A two-dimensional negative trion: a lower bound from the local energy, built term by term

Particles 1, 2 and 3 move in the xy plane with masses 1, 1 and 4 and charges −1, −1 and 1, and their centre of mass is at rest. The distances of 1 and 2 from 3 are a and b, and from each other u. Throughout, ∇² stands for Σ∇ᵢ²/mᵢ and ∇f·∇g for Σ∇ᵢf·∇ᵢg/mᵢ, summed over the moving particles. E is the ground-state energy. In units with ħ = 1, in which the Coulomb energy of unit charges at unit distance is 1,
  H = −∇²/2 + V, with V = −1/a − 1/b + 1/u.
A large variational calculation gives E ≈ −1.78237 (computed), and the continuum starts at −1.6. The task is to prove a lower bound without a basis set.

Use Hylleraas's coordinates s = a + b, t = a − b and u. Let p = ab, and let c = (a² + b² − u²)/(2ab) be the cosine of the angle at 3. So V = 1/u − s/p, and the configurations are |t| ≤ u ≤ s. The lowest state is unique and has no nodes, so it is a function of s, t and u that is even in t. With Δ = ∇²,
  |∇s|² = 5/2 + c/2, |∇t|² = 5/2 − c/2, |∇u|² = 2, ∇s·∇t = 0, ∇s·∇u = s(1 − c)/u, ∇t·∇u = t(1 + c)/u, Δs = 5s/(4p), Δt = −5t/(4p), Δu = 2/u.

The local energy of φ = exp(−S) is
  W = Hφ/φ = V + ΔS/2 − |∇S|²/2.
For any state ψ of this form, integration by parts gives ⟨ψ|H − W|ψ⟩ = ∫|∇ψ − ψ∇φ/φ|²/2 ≥ 0, so E ≥ inf W (Barta's inequality). Here S must be finite inside the region. It may have cusps, but no kink across a surface, which would add a delta function to W. W is concave in the coefficients of S, so optimizing them is a convex problem with one constraint for each configuration, and only a few constraints are active. Adding a multiple of f to S changes W at the rate Δf/2 − ∇S·∇f. It can raise the best bound by at most its coefficient times the sum of these rates, weighted by the active constraints' Lagrange multipliers. Limits are for ε → 0⁺. Where W diverges, the constraint is that its leading coefficient is not negative, and the rates are those of that coefficient. The rates use the printed coefficients. Multipliers and optimized values are only computed. The multipliers add up to 1, apart from those where W diverges, and negligible ones are left out. “Proved” means that W ≥ the bound, with its denominators cleared, was verified rigorously for all configurations by Bernstein subdivision. Proved bounds are rounded down, and the gaps and their percentages come from the bounds and E as printed.

Start with S = αs + βu, for which
  W = (β + 1)/u − 5α²/4 − β² − αβs(1 − c)/u + (5α − 8)s/(8p) − α²c/4.
With β = 0 and α = 1.6, E ≥ −3.9 is proved, which leaves a gap of 2.1 to the computed E.
At the optimum, the active constraints are:
  (1) s = 2/ε, t = 1/ε, u = 1/ε (both far away, in line on the same side of 3): W → −3α²/2 − β², multiplier 1
  (2) s = 1 + ε, t = 1, u = 1 (particle 2 at 3, in line on the same side of 3): εW → 5α/4 − 2, multiplier 3.8

Each new term comes from a scan of simple ones, with constants sized from the variational wave function. Every candidate in turn is added, with all the coefficients roughly optimized, and one is picked by how much of the gap it closes, with a penalty for a long Δf. The other candidates shown are sampled afterwards, favouring those that gain, but leaving out any that beat it or nearly tie. Pairs of the candidates shown are tried too, though some may be skipped. A pair is kept only if it looks clearly better than those tried that include the term picked and have no tiny coefficient. The search also tries dropping a term that it added earlier, or changing any constant in it. These tries are reported only when they are adopted.

Round 1. About 90 candidates are tried for a term γf, including these:
  f = u/(2 + s), Δf = 2/(u(2 + s)) + 2s(c − 1)/(u(2 + s)²) − 5su/(4p(2 + s)²) + u(5 + c)/(2 + s)³.
  f = t²u/s², Δf = 2t²(1 + 4c)/(s²u) + u(5 − c)/s² + 3t²u(5 + c)/s⁴ − 5t²u/(s²p).
  f = ln(3 + a) + ln(3 + b), Δf = 5/(4a(3 + a)) − 5/(4(3 + a)²) + 5/(4b(3 + b)) − 5/(4(3 + b)²).
  f = u/(5 + s), Δf = 2/(u(5 + s)) + 2s(c − 1)/(u(5 + s)²) − 5su/(4p(5 + s)²) + u(5 + c)/(5 + s)³.
With all the coefficients optimized again:
  f | rates at (1), (2) | weighted sum | best γ | bound
  u/(2 + s) | 0, −0.14 | −0.53 | no gain (meaning under about 1% of what is left to gain)
  t²u/s² | 1.2, −5 | −18 | −0.078 | −3.34
  ln(3 + a) + ln(3 + b) | 0, 0.42 | 1.6 | 6.7 | −2.55
  u/(5 + s) | 0, −0.035 | −0.13 | no gain
Keep ln(3 + a) + ln(3 + b), so that S = αs + βu + γ(ln(3 + a) + ln(3 + b)).
With γ = 6, β = 0.16 and α = −0.3, E ≥ −2.56 is proved, which leaves a gap of 0.78.
At the optimum, the active constraint is:
  (1) s = 1.52, t = 1.13, u = 1.25 (63° apart as seen from 3): multiplier 1

Round 2. About 90 candidates are tried for a term δf, including these:
  f = t²/u, Δf = −2t²(1 + 2c)/u³ + (5 − c)/u − 5t²/(2up).
  f = u³/s², Δf = 6u(1 + 2c)/s² + 3u³(5 + c)/s⁴ − 5u³/(2s²p).
  f = s²/(5 + s), Δf = (5 + c)/(5 + s) + 5s²/(2p(5 + s)) − 2s(5 + c)/(5 + s)² − 5s³/(4p(5 + s)²) + s²(5 + c)/(5 + s)³.
  f = t²/(5 + s)², Δf = (5 − c)/(5 + s)² − 5t²/(2p(5 + s)²) − 5st²/(2p(5 + s)³) + 3t²(5 + c)/(5 + s)⁴.
With all the coefficients optimized again:
  f | rate at (1) | best δ | bound
  t²/u | −3.0 | −0.14 | −2.22
  u³/s² | 4.3 | 0.061 | −2.40
  s²/(5 + s) | 0.22 | 0.38 | −2.48
  t²/(5 + s)² | −0.067 | −2.4 | −2.45
Keep t²/u, so that S = αs + βu + γ(ln(3 + a) + ln(3 + b)) + δt²/u.
With δ = −0.14, γ = 2, β = −0.08 and α = 0.74, E ≥ −2.23 is proved, which leaves a gap of 0.45.
At the optimum, the active constraints are:
  (1) s = 1.86, t = 1.32, u = 1.54 (75° apart as seen from 3): multiplier 0.97
  (2) s = 0.13, t = 0.03, u = 0.13 (in line on opposite sides of 3): multiplier 0.03

Round 3. About 90 candidates are tried for a term ηf, including these:
  f = u²/(s + u), Δf = (8s³ − 2s²u − 3su² − 6t²u − 2u³)/((s + u)²(s² − t²)).
  f = ln(2 + t²), Δf = (5 − c)/(2 + t²) − 5t²/(2p(2 + t²)) + 2t²(c − 5)/(2 + t²)².
  f = u³/(1 + s)², Δf = 18u/(1 + s)² + 12su(c − 1)/(1 + s)³ − 5su³/(2p(1 + s)³) + 3u³(5 + c)/(1 + s)⁴.
  f = su, Δf = 2s(2 − c)/u + 5su/(4p). It makes ε²W → −η² at s = 1/ε + 1, t = 0, u = 1, so η = 0.
  f = u³/(1 + s)³, Δf = 18u/(1 + s)³ + 18su(c − 1)/(1 + s)⁴ − 15su³/(4p(1 + s)⁴) + 6u³(5 + c)/(1 + s)⁵.
  f = u²/(5 + s)³, Δf = 8/(5 + s)³ + 12s(c − 1)/(5 + s)⁴ − 15su²/(4p(5 + s)⁴) + 6u²(5 + c)/(5 + s)⁵.
With all the coefficients optimized again:
  f | rates at (1), (2) | weighted sum | best η | bound
  u²/(s + u) | 0.23, −0.63 | 0.20 | 0.76 | −2.14
  ln(2 + t²) | −0.78, 1.4 | −0.71 | −0.096 | −2.18
  u³/(1 + s)² | 1.1, 0.63 | 1.1 | 0.053 | −2.17
  u³/(1 + s)³ | 0.47, 0.47 | 0.47 | 0.28 | −2.12
  u²/(5 + s)³ | 0.0055, 0.021 | 0.0060 | 16 | −2.15
Keep u³/(1 + s)³, so that S = αs + βu + γ(ln(3 + a) + ln(3 + b)) + δt²/u + ηu³/(1 + s)³.
With η = 0.3, δ = −0.14, γ = 2.3, β = −0.22 and α = 0.69, E ≥ −2.13 is proved, which leaves a gap of 0.35.
At the optimum, the active constraints are:
  (1) s = 2.05, t = 1.2, u = 1.39 (50° apart as seen from 3): multiplier 0.68
  (2) s = 1.32, t = 1.05, u = 1.32 (in line on opposite sides of 3): multiplier 0.32
  (3) s = ε, t = 0, u = ε (both at 3, in line on opposite sides of 3): εW → 5α/2 + β + 5γ/6 + 3δ − 3, multiplier 0.099

Round 4. About 90 candidates are tried for a term ζf, including these:
  f = st²/(3 + s² + t²), Δf = s(5 − c)/(3 + s² + t²) − 5st²/(4p(3 + s² + t²)) + 2st²(c − 20)/(3 + s² + t²)² − 5s³t²/(2p(3 + s² + t²)²) + 5st⁴/(2p(3 + s² + t²)²) + 4s³t²(5 + c)/(3 + s² + t²)³ + 4st⁴(5 − c)/(3 + s² + t²)³.
  f = u²/(2 + u), Δf = 8/(2 + u) − 10u/(2 + u)² + 4u²/(2 + u)³.
  f = u²/(5 + u), Δf = 8/(5 + u) − 10u/(5 + u)² + 4u²/(5 + u)³.
  f = u²/(5 + s)³.
One more from the sample is left out, because its weighted sum of rates is unreliable.
With all the coefficients optimized again:
  f | rates at (1), (2), (3) | weighted sum | best ζ | bound
  st²/(3 + s² + t²) | −0.12, −1.0, 0 | −0.40 | −0.26 | −2.08
  u²/(2 + u) | 0.62, −0.90, 0 | 0.13 | 0.27 | −2.11
  u²/(5 + u) | 0.44, −0.46, 0 | 0.15 | 0.28 | −2.10
  u²/(5 + s)³ | 0.0147, −0.0269, 0 | 0.0014 | no gain
Keep st²/(3 + s² + t²), so that S = αs + βu + γ(ln(3 + a) + ln(3 + b)) + δt²/u + ηu³/(1 + s)³ + ζst²/(3 + s² + t²).
With ζ = −0.26, η = 0.3, δ = −0.07, γ = 3, β = −0.17 and α = 0.48, E ≥ −2.1 is proved, which leaves a gap of 0.32.
At the optimum, the active constraints are:
  (1) s = 1.4, t = 0.39, u = 0.93 (78° apart as seen from 3): multiplier 0.4
  (2) s = 2.8, t = 1.7, u = 1.7 (in line on the same side of 3): multiplier 0.33
  (3) s = 0.94, t = 0.74, u = 0.94 (in line on opposite sides of 3): multiplier 0.27

Round 5. About 60 candidates are tried for a term κf, including these:
  f = t²u/s².
  f = u²/(1 + s), Δf = 8/(1 + s) + 4s(c − 1)/(1 + s)² − 5su²/(4p(1 + s)²) + u²(5 + c)/(1 + s)³.
  f = u³/s².
  f = t²/(5 + s)².
  f = t²/(0.5 + u), Δf = (5 − c)/(0.5 + u) − 5t²/(2p(0.5 + u)) − 2t²(3 + 2c)/(u(0.5 + u)²) + 4t²/(0.5 + u)³.
  f = u/(5 + s).
  f = u²/(2 + u).
With all the coefficients optimized again:
  f | rates at (1), (2), (3) | weighted sum | best κ | bound
  t²u/s² | 1.6, 3.6, −9.3 | −0.68 | no gain
  u²/(1 + s) | 0.68, 2.5, −2.2 | 0.50 | 0.16 | −2.020
  u³/s² | 2.77, 4.66, −13.3 | −0.95 | −0.0060 | −2.074
  t²/(5 + s)² | 0.058, 0.070, −0.13 | 0.011 | no gain
  t²/(0.5 + u) | 1.53, −0.736, −1.97 | −0.16 | no gain
  u/(5 + s) | −0.015, 0.27, −0.41 | −0.028 | −1.9 | −2.029
  u²/(2 + u) | 0.24, 1.2, −0.47 | 0.37 | 0.42 | −1.968
Keep u²/(2 + u), so that S = αs + βu + γ(ln(3 + a) + ln(3 + b)) + δt²/u + ηu³/(1 + s)³ + ζst²/(3 + s² + t²) + κu²/(2 + u).
With κ = 0.4, ζ = −0.26, η = 0.3, δ = −0.073, γ = 3, β = −0.42 and α = 0.47, E ≥ −1.978 is proved, which leaves a gap of 0.20.
At the optimum, the active constraints are:
  (1) s = 1.85, t = 0.95, u = 1.13 (45° apart as seen from 3): multiplier 0.61
  (2) s = 1.44, t = 0, u = 1.44 (in line on opposite sides of 3): multiplier 0.21
  (3) s = 3.34, t = 2.99, u = 3.34 (in line on opposite sides of 3): multiplier 0.18
  (4) s = 1.32ε, t = ε, u = 1.32ε (both at 3, in line on opposite sides of 3): the coefficient of 1/ε in W, multiplier 0.19
Constraint (2) lies on s = u, t = 0, where
  W = (5α + 2β + 6δ − 6)/(2u) + 9ηu/(1 + u)³ − 51ηu²/(2(1 + u)⁴) + 12ηu³/(1 + u)⁵ + 4κ/(2 + u) − 5κu/(2 + u)² + 2κu²/(2 + u)³ + 5γ/(2u(3 + 0.5u)) − 5γ/(4(3 + 0.5u)²) + 3ζu/(3 + u²) − (α + β + 3ηu²/(1 + u)³ − 3ηu³/(1 + u)⁴ + 2κu/(2 + u) − κu²/(2 + u)² + γ/(3 + 0.5u))².

Round 6. About 25 candidates are tried for a term νf, including these:
  f = u²/(1 + s).
  f = t²u/(1 + s)², Δf = 2t²(3 + 2c)/(u(1 + s)²) + u(5 − c)/(1 + s)² − 5t²u/(2p(1 + s)²) + 4st²(c − 1)/(u(1 + s)³) − 5st²u/(2p(1 + s)³) + 3t²u(5 + c)/(1 + s)⁴.
  f = u/(1 + s), Δf = 2/(u(1 + s)) + 2s(c − 1)/(u(1 + s)²) − 5su/(4p(1 + s)²) + u(5 + c)/(1 + s)³.
  f = ln(1 + s + u), Δf = 2/(u(1 + s + u)) + 5s/(4p(1 + s + u)) − (9 + c)/(2(1 + s + u)²) + 2s(c − 1)/(u(1 + s + u)²).
  f = ln(1 + s), Δf = 5s/(4p(1 + s)) − (5 + c)/(2(1 + s)²).
With all the coefficients optimized again:
  f | rates at (1), (2), (3), (4) | weighted sum | best ν | bound
  u²/(1 + s) | 1.71, −1.60, −4.01, 0 | −0.015 | no gain
  t²u/(1 + s)² | 0.94, 0.73, −3.4, 0 | 0.11 | no gain
  u/(1 + s) | 0.63, −0.67, −0.75, 0.76 | 0.25 | 0.22 | −1.943
  ln(1 + s + u) | −0.36, −0.85, −0.16, 5.2 | 0.56 | 0.19 | −1.931
  ln(1 + s) | −0.74, −0.42, 0.27, 4.4 | 0.35 | 0.18 | −1.944
Keep ln(1 + s + u), so that S = αs + βu + γ(ln(3 + a) + ln(3 + b)) + δt²/u + ηu³/(1 + s)³ + ζst²/(3 + s² + t²) + κu²/(2 + u) + ν ln(1 + s + u).
With ν = 0.2, κ = 0.7, ζ = −0.35, η = 0.2, δ = −0.09, γ = 1.9, β = −0.68 and α = 0.688, E ≥ −1.938 is proved, which leaves a gap of 0.16.

In all, S = 0.688s − 0.68u + 1.9(ln(3 + a) + ln(3 + b)) − 0.09t²/u + 0.2u³/(1 + s)³ − 0.35st²/(3 + s² + t²) + 0.7u²/(2 + u) + 0.2 ln(1 + s + u)
gives E ≥ −1.938. The gap is 7.3% of the first one, and 85% of the binding energy. Optimized, all the terms give −1.931, and leaving out one that was added earlier would give:
  without ln(3 + a) + ln(3 + b): −2.17
  without t²/u: −2.14
  without u³/(1 + s)³: −1.968
  without st²/(3 + s² + t²): −2.07
  without u²/(2 + u): −2.07